An angle-dependent inverse-square term in three dimensions

(a) In polar coordinates in three dimensions, let K = −∇² − 1/r + V(θ)/r² with V = 9 cos²θ − (1/2) cos³θ (ħ²/2m = 1). Decide whether K is bounded below, and if so enclose its lowest energy E₀.
(b) As in (a), with V = 9 cos²θ − 2 cos³θ.
(c) As in (a), with V = 9 cos²θ − 4 cos³θ.

Bounds are rounded outwards (lower ones down, upper ones up). Gaps and percentages come from the rounded numbers as printed.

(a) Let Λ be the lowest level of the angular operator H = L² + V. The radial problem has Λ/r², so by Hardy's inequality K is bounded below if Λ > −1/4, and not if Λ < −1/4. The ground state of H has no node, so work among functions of θ alone. The angular Laplacian is Δψ = ψ″ + ψ′ cot θ, with weight sin θ. With c = cos θ ∈ [−1, 1], V = 9c² − c³/2.

For real W(θ), integrating ‖ψ′ + Wψ‖² by parts gives H = A†A + U, with A = d/dθ + W and U = V + div W − W², where div W = W′ + W cot θ. As A†A ≥ 0, Λ ≥ inf U, and a number lies under U if the difference can be written with no negative term. With W = ac sin θ, U = a²c⁴ − c³/2 + (−a² + 3a + 9)c² − a, and inf U is largest near a = −1.99. For W = −2c sin θ,
  div W = 2 − 6c² and W² = 4c² − 4c⁴
  U = 4c⁴ − c³/2 − c² + 2
  U − 19/10 = 4c⁴ − c³/2 − c² + 1/10 = 4(c² − c/16 − 3/20)² + (9/64)(c − 4/15)² + 7c²/160 ≥ 0
so Λ ≥ 19/10 = 1.9.

Take ψ = 1 − 7c²/9, so that ψ′ = (14c/9) sin θ. Averaging over the normalized measure, ⟨cⁿ⁺²⟩/⟨cⁿ⟩ = (n + 1)/(n + 3) and odd moments vanish, so ⟨c²⟩ = 1/3, ⟨c⁴⟩ = 1/5 and ⟨c⁶⟩ = 1/7. Then
  norm = ⟨49c⁴/81 − 14c²/9 + 1⟩ = 49/405 − 14/27 + 1 = 244/405
  kinetic = ⟨−196c⁴/81 + 196c²/81⟩ = −196/405 + 196/243 = 392/1215
  potential = ⟨−49c⁷/162 + 49c⁶/9 + 7c⁵/9 − 14c⁴ − c³/2 + 9c²⟩ = 7/9 − 14/5 + 3 = 44/45
and Λ ≤ (392/1215 + 44/45)/(244/405) = 395/183 < 2.15847.

So K is bounded below. Its Friedrichs extension has E₀ = −1/(1 + 2√(Λ + 1/4))², which increases with Λ: E₀ ≥ −1/(1 + 2√(43/20))² = −1/(1 + √215/5)² > −0.06467 and E₀ ≤ −1/(1 + 2√(1763/732))² < −0.05937.

So −0.06467 ≤ E₀ ≤ −0.05937, a gap of 8.9% of the binding energy. Numerically (uncertified) E₀ ≈ −0.059822. On the same scale the lower bound misses it by 8.1%, and the upper by 0.76%.

(b) With c = cos θ ∈ [−1, 1], V = 9c² − 2c³.

With W = (kc² + bc + a) sin θ, U = k²c⁶ + 2bkc⁵ + (2ak + b² − k²)c⁴ + (2ab − 2bk + 4k − 2)c³ + (a² − 2ak − b² + 3b + 9)c² + (−2ab + 2a − 2k)c − a² − b, and inf U is largest near a = 0.0981, b = −2.03 and k = 0.263. For W = (3c²/16 − 2c + 3/32) sin θ,
  div W = 3c³/4 − 6c² − 3c/16 + 2 and W² = −9c⁶/256 + 3c⁵/4 − 4c⁴ − 3c³/8 + 4123c²/1024 − 3c/8 + 9/1024
  U = 9c⁶/256 − 3c⁵/4 + 4c⁴ − 7c³/8 − 1051c²/1024 + 3c/16 + 2039/1024
  U − 1935/1024 = (c + 1/3)²[(c − 1/2)²[(1 − c)(45/64 − 9c/256) + 201933/68608] + (507/4288)(c + 15/104)²] + 275c²/3072 ≥ 0
so Λ ≥ 1935/1024 > 1.8896.

Take ψ = 1 + c/8 − 3c²/4, so that ψ′ = (3c/2 − 1/8) sin θ. Averaging over the normalized measure, ⟨cⁿ⁺²⟩/⟨cⁿ⟩ = (n + 1)/(n + 3) and odd moments vanish, so ⟨c²⟩ = 1/3, ⟨c⁴⟩ = 1/5 and ⟨c⁶⟩ = 1/7. Then
  norm = ⟨9c⁴/16 − 3c³/16 − 95c²/64 + c/4 + 1⟩ = 9/80 − 95/192 + 1 = 593/960
  kinetic = ⟨−9c⁴/4 + 3c³/8 + 143c²/64 − 3c/8 + 1/64⟩ = −9/20 + 143/192 + 1/64 = 149/480
  potential = ⟨−9c⁷/8 + 87c⁶/16 + 41c⁵/32 − 887c⁴/64 + c³/4 + 9c²⟩ = 87/112 − 887/320 + 3 = 2251/2240
and Λ ≤ (149/480 + 2251/2240)/(593/960) = 8839/4151 < 2.1294.

So K is bounded below. Its Friedrichs extension has E₀ = −1/(1 + 2√(Λ + 1/4))², which increases with Λ: E₀ ≥ −1/(1 + 2√(2191/1024))² > −0.0649 and E₀ ≤ −1/(1 + 2√(39507/16604))² < −0.0599.

So −0.0649 ≤ E₀ ≤ −0.0599, a gap of 8.3% of the binding energy. Numerically (uncertified) E₀ ≈ −0.06038. On the same scale the lower bound misses it by 7.5%, and the upper by 0.79%.

(c) With c = cos θ ∈ [−1, 1], V = 9c² − 4c³.

With W = (kc² + bc + a) sin θ, U = k²c⁶ + 2bkc⁵ + (2ak + b² − k²)c⁴ + (2ab − 2bk + 4k − 4)c³ + (a² − 2ak − b² + 3b + 9)c² + (−2ab + 2a − 2k)c − a² − b, and inf U is largest near a = 0.203, b = −1.98 and k = 0.547. For W = (3c²/5 − 2c + 1/5) sin θ,
  div W = 12c³/5 − 6c² − 4c/5 + 2 and W² = −9c⁶/25 + 12c⁵/5 − 97c⁴/25 − 8c³/5 + 21c²/5 − 4c/5 + 1/25
  U = 9c⁶/25 − 12c⁵/5 + 97c⁴/25 − 6c²/5 + 49/25
  U − 291/160 = (c − 1/2)²[(c + 1/3)²[(1 − c)(48/25 − 9c/25) + 81/100] + (1/2)(c + 52/75)² + 959/45000] + 23c²/400 ≥ 0
so Λ ≥ 291/160 = 1.81875.

Take ψ = 1 + c/4 − 3c²/4, so that ψ′ = (3c/2 − 1/4) sin θ. Averaging over the normalized measure, ⟨cⁿ⁺²⟩/⟨cⁿ⟩ = (n + 1)/(n + 3) and odd moments vanish, so ⟨c²⟩ = 1/3, ⟨c⁴⟩ = 1/5 and ⟨c⁶⟩ = 1/7. Then
  norm = ⟨9c⁴/16 − 3c³/8 − 23c²/16 + c/2 + 1⟩ = 9/80 − 23/48 + 1 = 19/30
  kinetic = ⟨−9c⁴/4 + 3c³/4 + 35c²/16 − 3c/4 + 1/16⟩ = −9/20 + 35/48 + 1/16 = 41/120
  potential = ⟨−9c⁷/4 + 105c⁶/16 + 19c⁵/8 − 239c⁴/16 + c³/2 + 9c²⟩ = 15/16 − 239/80 + 3 = 19/20
and Λ ≤ (41/120 + 19/20)/(19/30) = 155/76 < 2.03948.

So K is bounded below. Its Friedrichs extension has E₀ = −1/(1 + 2√(Λ + 1/4))², which increases with Λ: E₀ ≥ −1/(1 + 2√(331/160))² > −0.06655 and E₀ ≤ −1/(1 + 2√(87/38))² < −0.06168.

So −0.06655 ≤ E₀ ≤ −0.06168, a gap of 7.8% of the binding energy. Numerically (uncertified) E₀ ≈ −0.062364. On the same scale the lower bound misses it by 6.7%, and the upper by 1.1%.